Moment hierarchy for the spin-1 Heisenberg model on the bilayer kagome lattice, J = (1, −0.5)

Spins 1 sit on the infinite bilayer kagome lattice. Its 2D cell has six sites (A1 to A6), and A2(0,1) is A2 shifted by (0,1) cells. Each cell's 15 bonds form two symmetry classes:
class 1, J₁ = 1: A1–A2, A1–A2(0,1), A1–A3, A1–A3(−1,1), A2–A3, A2–A3(−1,0), A4–A5, A4–A5(−1,1), A4–A6, A4–A6(0,1), A5–A6, A5–A6(1,0) (in a layer, making separate nets)
class 2, J₂ = −0.5: A1–A4, A2–A6, A3–A5 (rungs, making dimers)
H = Σ J Sᵢ·Sⱼ counts each bond once, with ħ = 1. Bound the ground-state energy per site, e.

Bounds and proved ranges are rounded outwards (lower ends down, upper ends up), and a tiny safety margin can shift even round values. Gaps and percentages come from the printed numbers.

Let c₁, c₂ be the means of ⟨S·S⟩ over each class. Then e = 2c₁ − 0.25 c₂. Adding angular momenta shows −c₂ ≥ −1 on a bond and 3c₁ ≥ −3 on a triangle (A1, A2, A3). Multiplying by 0.25 and 2/3 and summing gives e ≥ −2.2500.

Any state bounds e from above. These repeat a unit along the given cell vectors, perhaps with commuting or disjoint gates on top, so that interval arithmetic can evaluate them on the infinite lattice.
optimized unit | repeated by | e ≤
six unentangled spins | (1,0) (0,1) | −1.25 + 10⁻⁶
six spins with 15 commuting gates exp(−iθSᶻSᶻ), one a bond, in local axes | (1,0) (0,1) | −1.4623
two 9-site clusters | (1,1) (1,−2) | −1.4224
two 9-site clusters joined by five 3-site gates | (1,1) (1,−2) | −1.5062

The matrix ⟨P†Q⟩ over any list of operators is positive semidefinite in every state. A ground state averaged over symmetries keeps its energy, so entries can be equated under translations and 24 point operations, and many vanish or coincide by spin symmetries and time reversal. Optimizing over the remaining entries, or moments, is a semidefinite program, whose dual certificate is verified in interval arithmetic. The list is centred on A1, with 1 included, and reach is the sum of an operator's sites' distances from the centre, in bonds. For example, with A1, A2, A4 as sites 0 to 2, the matrix's real part, summed over components, includes
P \ Q | S₀ | S₁ | S₂ | iS₀×S₁ | iS₀×S₂
S₀ | 2 | c₁ | c₂ | −c₁ | −c₂
S₁ | c₁ | 2 | ⟨S₁·S₂⟩ | c₁ | 0
S₂ | c₂ | ⟨S₁·S₂⟩ | 2 | 0 | c₂
iS₀×S₁ | −c₁ | c₁ | 0 | 4 − c₁ − ⟨(S₀·S₁)²⟩ | 2⟨S₁·S₂⟩ − Re⟨(S₀·S₁)(S₀·S₂)⟩
iS₀×S₂ | −c₂ | 0 | c₂ | 2⟨S₁·S₂⟩ − Re⟨(S₀·S₁)(S₀·S₂)⟩ | 4 − c₂ − ⟨(S₀·S₂)²⟩

rung | operators added (how many) | moments | e ≥ | relative gap to −1.5062 | uncertified c₁, c₂ | seconds
1 | Sᵢ to reach 1 (6) | 5 | −2.5001 | 66% | −1.00, 2.00 | <0.1
2 | Sᵢ to reach 4 (72) | 59 | −2.5001 | 66% | −1.00, 2.00 | <0.1
3 | Sᵢ·Sⱼ on bonds to reach 4 (29) | 108 | −2.5001 | 66% | −1.00, 2.00 | <0.1
4 | Sᵢ×Sⱼ on bonds to reach 6 (75) | 352 | −1.7365 | 15% | −0.77, 0.82 | 0.4
5 | rank-2 SᵢSⱼ on bonds to reach 4 (29) | 352 | −1.7365 | 15% | −0.77, 0.82 | 0.5
6 | products of spins two steps apart to reach 3 (96) | 967 | −1.7133 | 14% | −0.76, 0.77 | 1
7 | three-spin products to reach 2 (40) | 1292 | −1.6717 | 11% | −0.73, 0.81 | 2
8 | Sᵢ·Sⱼ on bonds to reach 12 (355); Sᵢ×Sⱼ on bonds to reach 8 (147); rank-2 SᵢSⱼ on bonds to reach 8 (147); products of spins two steps apart to reach 4 (234); three-spin products to reach 5 (256) | 6638 | −1.6441 | 9.2% | −0.72, 0.78 | 150
Rank 2 is the symmetric traceless part of the tensor product, and pairs two steps apart get all three products. Three-spin products live on connected triples, as Sᵢ(Sⱼ·Sₖ) and Sᵢ·(Sⱼ×Sₖ). The levels of a bond require −c₂ ≥ −1, but rungs 1, 2 and 3 have −2.00, −2.00 and −2.00. Rung 4 has −0.82. A * marks a valid bound from a solve that stopped short.

Starting from rung 7's −1.6717, each group of operators is either dropped or extended by one shell, and the extensions' gains were used to choose rung 8:
operators | e ≥ if dropped | next reach (how many) | moments | e ≥ if extended
Sᵢ | −1.7201 | 5 (112) | 1586 | −1.6717
Sᵢ·Sⱼ on bonds | −1.6916 | 5 (61) | 1430 | −1.6715
Sᵢ×Sⱼ on bonds | −1.7538 | 7 (125) | 1648 | −1.6644
rank-2 SᵢSⱼ on bonds | −1.6719 | 5 (61) | 1430 | −1.6717
products of spins two steps apart | −1.6884 | 4 (234) | 2010 | −1.6669
three-spin products | −1.7133 | 3 (104) | 1753 | −1.6512*
Dropping Sᵢ×Sⱼ on bonds costs most, 0.0821 or 50% of that rung's gap.

Rung 8 raises the −2.2500 worked out above to −1.6441, with a separate certificate that isn't printed. So −1.6441 ≤ e ≤ −1.5062, which is 0.2562 to 0.3941 below the unentangled state's −1.25. Minimizing and maximizing a mean under rung 7 and e ≤ −1.5062 bounds it too.
symmetry-averaged mean | rung 8, uncertified | best trial state | proved range
c₁ | −0.725 | −0.661 | −0.760 to −0.628
c₂ | 0.780 | 0.734 | ≥ −0.054
S·S on A1–A5 (2 steps) | −0.427 | not run | −0.669 to 0.056 (valid, but the solve stopped short)
S·S on A1–A2(1,0) (2 steps) | 0.257 | not run | −0.575 to 0.978
S·S on A1–A1(1,0) (3 steps) | −0.281 | not run | ≥ −1.385
S·S on A1–A5(−1,0) (3 steps) | 0.211 | not run | ≥ −0.827
S·S on A1–A4(1,0) (4 steps) | −0.252 | not run | not run

At other values of J₂, rung 7 and a state with commuting gates, its repeating unit and angles chosen afresh for each row, give these bounds, beside the rung's uncertified means:
J₂ | e ≥ | e ≤ | relative gap | c₁ | c₂ | S·S on A1–A5
−1.1 | −1.9316 | −1.7247 | 12% | −0.72 | 0.91 | −0.53
−0.9 | −1.8422 | −1.6358 | 13% | −0.72 | 0.88 | −0.52
−0.7 | −1.7552 | −1.5482 | 13% | −0.73 | 0.85 | −0.49
−0.3 | −1.5949 | −1.3783 | 16% | −0.74 | 0.72 | −0.40
−0.1 | −1.5335 | −1.2966 | 18% | −0.76 | 0.46 | −0.25
0.3 | −1.6091 | −1.3865 | 16% | −0.74 | −0.90 | 0.41